C–H stretches of methyldisulfane with 2 quanta

In methyldisulfane (SMILES CSS), with the dihedral C–S–S–H near 90°, take 3 C–H bonds that share their C atom, namely those of the CH₃ group, and no other motion. With Δrᵢ a bond's extension and Morse parameters a = (1.95, 1.95, 1.93) Å⁻¹, let xᵢ = aᵢΔrᵢ ∈ ℝ, pᵢ = −i∂/∂xᵢ and yᵢ = 1 − exp(−xᵢ). Masses, angles and B3LYP/def2-SVP force constants, rounded, give in cm⁻¹

H = 68.9(p₁² + p₂²) + 67.5p₃² − 3.69p₁p₂ − 3.49p₁p₃ − 3.47p₂p₃ + 35500y₁² + 35300y₂² + 35900y₃² + 250y₁y₂ + 140y₁y₃ + 160y₂y₃.

With eigenvalues E₀ ≤ E₁ ≤ … counted by multiplicity, enclose the cluster E₄ to E₉, in which the bonds share 2 quanta. All claims are about this model, not about experiment.

Bounds, including derived ones and the highest Ritz value, are rounded outwards (lower ones down, upper ones up), and the fraction paid for each cross term is rounded up. Percentages come from the printed numbers.

Uncoupled, the Morse levels are 3127.907(v + ½) − 68.9(v + ½)² for bond 1, 3119.083(v + ½) − 68.9(v + ½)² for bond 2 and 3113.358(v + ½) − 67.5(v + ½)² for bond 3. In products of those states the cluster's diagonal energies are 10472.3 for |200⟩; 10601.8 for |110⟩; 10598.5 for |101⟩; 10454.7 for |020⟩; 10589.7 for |011⟩; 10451.4 for |002⟩. Moving one quantum gives elements such as ⟨200|H|110⟩ = −46.3, ⟨200|H|101⟩ = −47.0, ⟨110|H|101⟩ = −33.8, ⟨110|H|011⟩ = −34.4 and ⟨101|H|011⟩ = −33.9; for harmonic bonds 1 and 2 with a single quantum it would be −1.845·22.67 + 125/22.67 = −36.3, where 22.67 is the geometric mean of √(35500/68.9) and √(35300/68.9). The eigenvalues of this block are the usual local-mode estimate, and are not bounds.

To count levels, pay for each cross term out of its two squares (2|ab| ≤ a² + b²). That leaves (0.947, 0.947, 0.948) of the pᵢ² terms and (0.994, 0.993, 0.995) of the yᵢ² terms, so H is at least a sum of Morse oscillators with levels 3034.743(v + ½) − 65.2483(v + ½)² for bond 1, 3024.660(v + ½) − 65.2483(v + ½)² for bond 2 and 3023.743(v + ½) − 63.99(v + ½)² for bond 3. It gives E₄ ≥ 10150.7, which is 238 too low. But it has just 10 states with at most 2 quanta, and the lowest of the others, |030⟩, proves E₁₀ ≥ 12783.9.

That is 2138 above the highest Ritz value in those 10 products, 10645.57, so Temple's inequality, with that Ritz vector's variance, gives E₉ ≥ 10641.00. For the other levels it would divide by spacings inside the cluster. Lehmann's method needs only the outer gap: if (H − λ)(H − 12783.9) is negative on a j-dimensional space, then E_(10−j) > λ. The table gives the distance between Lehmann's and Ritz's bounds before rounding, for three levels and for the widest in the cluster, which is also given relative to the cluster's spread of 255.

quanta in the basis | functions | E₀ | E₄ | E₉ | widest | widest/spread | time
≤ 2 | 10 | 0.062 | 8.5 | 4.6 | 8.5 | 3.3% | 50 ms
≤ 4 | 35 | 0.00053 | 1.3 | 0.59 | 1.3 | 0.51% | 60 ms
≤ 6 | 84 | 9.6×10⁻⁶ | 0.015 | 0.0099 | 0.015 | 0.0059% | 200 ms
≤ 8 | 165 | 5.5×10⁻⁷ | 0.00040 | 0.00026 | 0.00041 | 0.00016% | 500 ms

The best enclosures are 4628.17600 ≤ E₀ ≤ 4628.17601 and the following. The last column is the Ritz state's weight on products with all quanta in one bond, uncertified.

level | enclosure | block's eigenvalue | which is | weight
E₄ | [10388.6800, 10388.6805] | 10391.88 | too high | 0.68
E₅ | [10440.7734, 10440.7739] | 10443.13 | too high | 0.94
E₆ | [10453.3796, 10453.3801] | 10455.82 | too high | 0.92
E₇ | [10589.8446, 10589.8451] | 10591.63 | too high | 0.32
E₈ | [10638.7258, 10638.7261] | 10640.37 | too high | 0.07
E₉ | [10643.8941, 10643.8944] | 10645.56 | too high | 0.06

The same calculation encloses the lower clusters. The lowest 3 levels of a cluster span [107.30, 107.31] with 1 quantum and [64.699, 64.701] with 2. So for these C–H bonds the span provably shrinks from 1 to 2 quanta.

Gaps and ratios use the printed bounds unless stated. Intermediate decimals and uncertified values are each rounded from full precision.